Bose–Hubbard model on the chain at filling 2/3

Each site of the infinite chain holds any number of bosons, n = b†b. A site has 2 neighbours.
H = −Σ_⟨ij⟩ K_ij + Σ u_i, with K_ij = b_i†b_j + h.c. and u = (3/2)n(n − 1).
Bound e, the lowest energy per site at mean density ⟨n⟩ = 2/3.

Bounds and percentage ranges are rounded outwards (lower ends down, upper ends up). Gaps and other percentages come from the printed numbers.

Anderson's bound writes H as a sum of overlapping cluster Hamiltonians h, each at least its lowest level. A chemical potential handles the density: replacing u by v = u + 0.77n shifts e by 77/150. Each h conserves N = Σ n, so small N can be diagonalized (levels at or near the minimum are rounded down, to certified floors). For the tail of large N, h is bounded by a sum of one-site floors, since ±K_ij ≤ n_i + n_j.
A bond has h = −K₁₂ + ½(v₁ + v₂). On |1, 1⟩, |2, 0⟩ (symmetrized) it is [0.77, −2; −2, 2.27]. For N = 0…2 the lowest levels are 0, −0.615, −0.6161. For whole n the floor is 0.75n² − 1.365n ≥ n − 1.73 on each end, so h ≥ N − 3.46, which is at least −0.46 from N = 3 on. So e ≥ −77/150 − 0.6161 ≥ −1.130.

For the star of bonds around a site, let h be 0.62u + 0.49n at the centre, plus the mean of 0.38u + 0.72n − K over its 2 neighbours. For N = 0…4 the lowest levels are 0, −0.2851, −0.285, −0.056, 0.427. For whole n the floor is 0.93n² − 1.44n ≥ 0.6n − 1.11 on the centre and 0.285n² − 0.425n ≥ 0.6n − 0.91 on each of 2 tips, so h ≥ 0.6N − 2.93, which is at least 0.07 from N = 5 on. The stars add up to H with u replaced by u + 1.21n, so e ≥ −121/150 − 0.2851 ≥ −1.092.

Trial states bound e from above. The best Gutzwiller product of one-site states that was found has probabilities P(0), P(1), … ≈ 0.422, 0.493, 0.081, 0.004, <0.001, … with |⟨b⟩| = 0.77. From its unrounded amplitudes, on-site energy 0.28 and hopping −1.188 give e ≤ −0.908. Products of clusters of 2 sites, holding 1/2 of the bonds, give −0.934. Matrix-product states of bond dimension 2, 4, 8 and 12 give −0.981, −0.991, −0.993 and −0.993.

In the table, a cluster's bonds first have equal weights within a class, each with its share of its ends. Then each u, n and bond gets its own weight. The chemical potential is optimized for every entry. Sectors up to the listed N are certified one by one, on symmetric states, which hold the lowest level by Perron–Frobenius. An asterisk means that the tail's floor is reached, so a higher N could do better. Gaps from the reweighted bounds to −0.993 are relative to T = 1.21, the size of the hopping energy in the matrix-product state.
clusters | sites | N ≤ | states in the largest sector | e ≥ (equal) | e ≥ (reweighted) | gap | seconds
bonds | 2 | 24 | 13 | −1.129 | −1.129 | 11% | 0.05
stars | 3 | 5 | 12 | −1.095 | −1.092 | 8.2% | 0.06
4 consecutive sites | 4 | 7 | 60 | −1.044 | −1.038 | 3.7% | 0.08
5 consecutive sites | 5 | 8 | 255 | −1.031 | −1.024* | 2.6% | 0.3
6 consecutive sites | 6 | 11 | 2184 | −1.031 | −1.019 | 2.1% | 0.9
7 consecutive sites | 7 | 13 | 13608 | −1.020 | −1.010 | 1.4% | 3
8 consecutive sites | 8 | 18 | 240460 | −1.016 | −1.006 | 1.1% | 130
9 consecutive sites | 9 | 13 | 101850 | −1.016 | −1.008* | 1.2% | 25

Once averaged over the lattice's symmetries, a state has the same ⟨n⟩, ⟨u⟩ and ⟨K⟩ throughout each class, and reweighting exploits that. The optimum of the equally weighted 8 consecutive sites has these uncertified averages:
part | averages | its best share of the class's u or K
α: 2 sites of degree 1 | ⟨n⟩ = 0.68, ⟨u⟩ = 0.178 | 0.03
β: 2 sites of degree 2 | ⟨n⟩ = 0.68, ⟨u⟩ = 0.215 | 0.17
γ: 2 sites of degree 2 | ⟨n⟩ = 0.66, ⟨u⟩ = 0.207 | 0.34
δ: 2 sites of degree 2 | ⟨n⟩ = 0.66, ⟨u⟩ = 0.205 | 0.46
2 bonds α–β | ⟨K⟩ = 1.27 | 0.09
2 bonds β–γ | ⟨K⟩ = 1.21 | 0.26
2 bonds γ–δ | ⟨K⟩ = 1.19 | 0.41
1 bond δ–δ | ⟨K⟩ = 1.19 | 0.24
After reweighting, ⟨u⟩ = 0.209 on sites and ⟨K⟩ = 1.22 on bonds. Leaving the weights of n, of u or of the bonds unoptimized gives −1.010, −1.014 or −1.015. With all weights free, also making equivalent sites agree on every P(n) up to n = 4 adds nothing visible. At the reweighted optimum (−1.006) the 8-site cluster has N = 5 and 6 with weights 0.67 and 0.33, and P(n) ≈ 0.402, 0.531, 0.066, 0.001, <0.001, … on a site of degree 2, against 0.403, 0.529, 0.067, 0.001, <0.001, … in the matrix-product state. Thus −1.006 ≤ e ≤ −0.993, and the Gutzwiller bound is too high by 7.0% to 8.1% of T.

With the hopping scaled by s, using reweighted 6 consecutive sites:
s | e ≥ | Gutzwiller e ≤ | its largest |⟨b⟩|
1/4 | −0.188 | −0.141 | 0.60
1/2 | −0.437 | −0.354 | 0.70
3/4 | −0.719 | −0.618 | 0.75
5/4 | −1.329 | −1.210 | 0.78
3/2 | −1.644 | −1.520 | 0.79
2 | −2.285 | −2.154 | 0.80
As e is concave in s, the true hopping energy at s = 1 is at least (−2.285 + 0.993)/1 = −1.292 and at most (−0.993 + 0.437)/0.5 = −1.112.